A sum of squares for a cluster–Ising model on a tetrahedron

Each site has a spin ½ with Pauli matrices X, Y, Z, and a string is a product of these. Enclose the lowest eigenvalue E₀ of
  (a) H = −3X₁Z₂Z₃Z₄ − 3Z₁X₂Z₃Z₄ − 3Z₁Z₂X₃Z₄ − 3Z₁Z₂Z₃X₄ + Z₁Z₂ + Z₁Z₃ + Z₁Z₄ + Z₂Z₃ + Z₂Z₄ + Z₃Z₄
  (b) H = −X₁Z₂Z₃Z₄ − Z₁X₂Z₃Z₄ − Z₁Z₂X₃Z₄ − Z₁Z₂Z₃X₄ + 3Z₁Z₂ + 3Z₁Z₃ + 3Z₁Z₄ + 3Z₂Z₃ + 3Z₂Z₄ + 3Z₃Z₄
  (c) H = −3X₁Z₂Z₃Z₄ − 3Z₁X₂Z₃Z₄ − 3Z₁Z₂X₃Z₄ − 3Z₁Z₂Z₃X₄ + 2X₁X₂ + 2X₁X₃ + 2X₁X₄ + 2X₂X₃ + 2X₂X₄ + 2X₃X₄

Bounds are rounded outwards (lower ones down, upper ones up). Percentages come from the rounded numbers as printed.

(a) Giving each term its own lowest eigenvalue, E₀ ≥ −18. The aim is to write the energy as a constant plus squares A†A, whose means cannot be negative. H is unchanged by the site permutations (1 2 3 4) and (1 2). Average the ground state over the group that these generate, and write ≃ between operators that then have equal means. Then H ≃ −12Z₁Z₂Z₃X₄ + 6Z₁Z₂. In A†A, two strings with real coefficients leave a cross term only if they commute, and a relative factor i reverses that. Take
  A₁ = 10X₁Z₂Z₃Z₄ − iY₁Z₂Z₃ + 2X₁Z₂ + X₁Z₃ − 9Y₁Y₄
    A₁†A₁ = 187 + 20Z₁Z₄ + 40Z₃Z₄ + 20Z₂Z₄ − 180Z₁Z₂Z₃X₄ + 4Z₁Z₃ + 2Z₁Z₂ + 4Z₂Z₃ ≃ 187 + 90Z₁Z₂ − 180Z₁Z₂Z₃X₄
Let W = A₁†A₁, and compare it with the energy term by term:
operator | coefficient in W | in 15H
Z₁Z₂Z₃X₄ | −180 | −180
Z₁Z₂ | 90 | 90
1 | 187 | 0
So 15H ≃ W − 187. As ⟨W⟩ ≥ 0, E₀ ≥ −187/15 ≥ −12.4667.

For an upper bound, take the state with Z₁Z₂Z₃X₄ = Z₁Z₂X₃Z₄ = Z₁X₂Z₃Z₄ = X₁Z₂Z₃Z₄ = 1. Only products of the fixed strings have nonzero means, so ⟨Z₁Z₂⟩ = ⟨Z₁Z₃⟩ = ⟨Z₁Z₄⟩ = ⟨Z₂Z₃⟩ = ⟨Z₂Z₄⟩ = ⟨Z₃Z₄⟩ = 0. This gives ⟨H⟩ = −3 − 3 − 3 − 3 = −12.

Hence −12.4667 ≤ E₀ ≤ −12, a gap of 3.9% of the trial energy's depth below the spectrum's mean (at 0). Numerically (uncertified) E₀ ≈ −12.3721, so the upper bound has 80% of the slack.

(b) Term by term, E₀ ≥ −22. Average as before. Then H ≃ −4Z₁Z₂Z₃X₄ + 18Z₁Z₂. Take
  A₁ = 6 − 2Z₁Z₂X₃Z₄ + 4Z₁Z₃ + 4Z₂Z₃ + 7Z₃Z₄ − iY₁Z₂Z₄ − iZ₁Y₂Z₄ − 2iZ₁Z₂Y₄ − 2Y₂Y₃ + 3Y₃Y₄
    A₁†A₁ = 140 − 24Z₁Z₂X₃Z₄ + 48Z₁Z₃ + 48Z₂Z₃ + 84Z₃Z₄ − 24Y₂Y₃ + 36Y₃Y₄ + 4X₁X₃ + 20X₂X₃ − 34X₃X₄ − 40Z₁Z₂Z₃X₄ + 32Z₁Z₂ + 56Z₁Z₄ − 8X₁Z₂Z₃Z₄ + 56Z₂Z₄ + 2X₁X₂ + 4X₁X₄ − 4Y₁X₂Y₃Z₄ + 6Y₁Z₂Y₃X₄ + 4X₂X₄ + 6Z₁Y₂Y₃X₄ − 8Z₁X₂Y₃Y₄ − 12Y₂Y₄ ≃ 140 − 72Z₁Z₂Z₃X₄ + 324Z₁Z₂
Let W = A₁†A₁:
operator | in W | in 18H
Z₁Z₂Z₃X₄ | −72 | −72
Z₁Z₂ | 324 | 324
1 | 140 | 0
So 18H ≃ W − 140. Thus E₀ ≥ −70/9 ≥ −7.7778.

For an upper bound, start from the state with Z₁Z₂Z₃X₄ = Z₁Z₂X₃Z₄ = Z₁X₂Z₃Z₄ = X₁Z₂Z₃Z₄ = 1. With c = cos θ and s = sin θ, U = exp(iθG/2) has U†PU = cP + i·sPG if P anticommutes with G. Apply U in turn for
  G = Z₂Y₃Z₄, c₁ = 3/5, s₁ = −4/5
  G = Z₁Y₂Z₃, c₂ = 3/5, s₂ = −4/5
Only products of the fixed strings have nonzero means in the starting state, so ⟨X₁Z₂Z₃Z₄⟩ = ⟨Z₁Z₂X₃Z₄⟩ = c₁ = 3/5, ⟨Z₁X₂Z₃Z₄⟩ = ⟨Z₁Z₂Z₃X₄⟩ = c₂ = 3/5, ⟨Z₁Z₂⟩ = ⟨Z₁Z₄⟩ = ⟨Z₂Z₃⟩ = ⟨Z₃Z₄⟩ = 0, ⟨Z₁Z₃⟩ = s₁ = −4/5, ⟨Z₂Z₄⟩ = s₂ = −4/5. This gives ⟨H⟩ = −3/5 − 3/5 − 3/5 − 3/5 + 3·(−4/5) + 3·(−4/5) = −36/5 = −7.2.

Hence −7.7778 ≤ E₀ ≤ −7.2, a gap of 8.0% of the trial energy's depth below the spectrum's mean (at 0). Numerically E₀ ≈ −7.6099, so the upper bound has 71% of the slack.

(c) Term by term, E₀ ≥ −24. Average as before. Then H ≃ −12Z₁Z₂Z₃X₄ + 12X₁X₂. Take
  A₁ = 8 − 6Z₁Z₂Z₃X₄ + 2X₁X₄ + 8X₂X₄ − 3iZ₁Z₂Y₄ + 6iZ₁Z₃Y₄
    A₁†A₁ = 213 − 96Z₁Z₂Z₃X₄ + 32X₁X₄ + 128X₂X₄ − 36Z₃Z₄ + 72Z₂Z₄ + 32X₁X₂ − 96Z₁X₂Z₃Z₄ − 36Z₂Z₃ ≃ 213 − 192Z₁Z₂Z₃X₄ + 192X₁X₂
Let W = A₁†A₁:
operator | in W | in 16H
Z₁Z₂Z₃X₄ | −192 | −192
X₁X₂ | 192 | 192
1 | 213 | 0
So 16H ≃ W − 213. Thus E₀ ≥ −213/16 = −13.3125.

For an upper bound, start from the state with Z₁Z₂Z₃X₄ = Z₁Z₂X₃Z₄ = Z₁X₂Z₃Z₄ = X₁Z₂Z₃Z₄ = 1. Apply U in turn for
  G = Z₁Z₂Y₄, c₁ = 24/25, s₁ = 7/25
  G = Y₁Z₃Z₄, c₂ = 24/25, s₂ = 7/25
  G = Y₁Z₂Z₄, c₃ = 40/41, s₃ = 9/41
  G = Z₁Y₂Z₄, c₄ = 40/41, s₄ = 9/41
Then ⟨X₁Z₂Z₃Z₄⟩ = c₂c₃ = 192/205, ⟨Z₁X₂Z₃Z₄⟩ = c₂c₄ = 192/205, ⟨Z₁Z₂X₃Z₄⟩ = c₁c₃c₄ + c₁s₂s₃s₄ = 973608/1050625, ⟨Z₁Z₂Z₃X₄⟩ = c₁ = 24/25, ⟨X₁X₂⟩ = −s₂ = −7/25, ⟨X₁X₃⟩ = −c₁s₃c₄ + c₁s₂c₃s₄ = −31104/210125, ⟨X₁X₄⟩ = ⟨X₂X₄⟩ = 0, ⟨X₂X₃⟩ = c₁s₂s₃c₄ − c₁c₃s₄ = −31104/210125, ⟨X₃X₄⟩ = −s₁c₃c₄ − s₁s₂s₃s₄ = −283969/1050625. This gives ⟨H⟩ = −3·(192/205) − 3·(192/205) − 3·(973608/1050625) − 3·(24/25) + 2·(−7/25) + 2·(−31104/210125) + 2·(−31104/210125) + 2·(−283969/1050625) ≤ −12.9722.

Hence −13.3125 ≤ E₀ ≤ −12.9722, a gap of 2.6% of the trial energy's depth below the spectrum's mean (at 0). Numerically E₀ ≈ −13.1862, so the upper bound has 63% of the slack.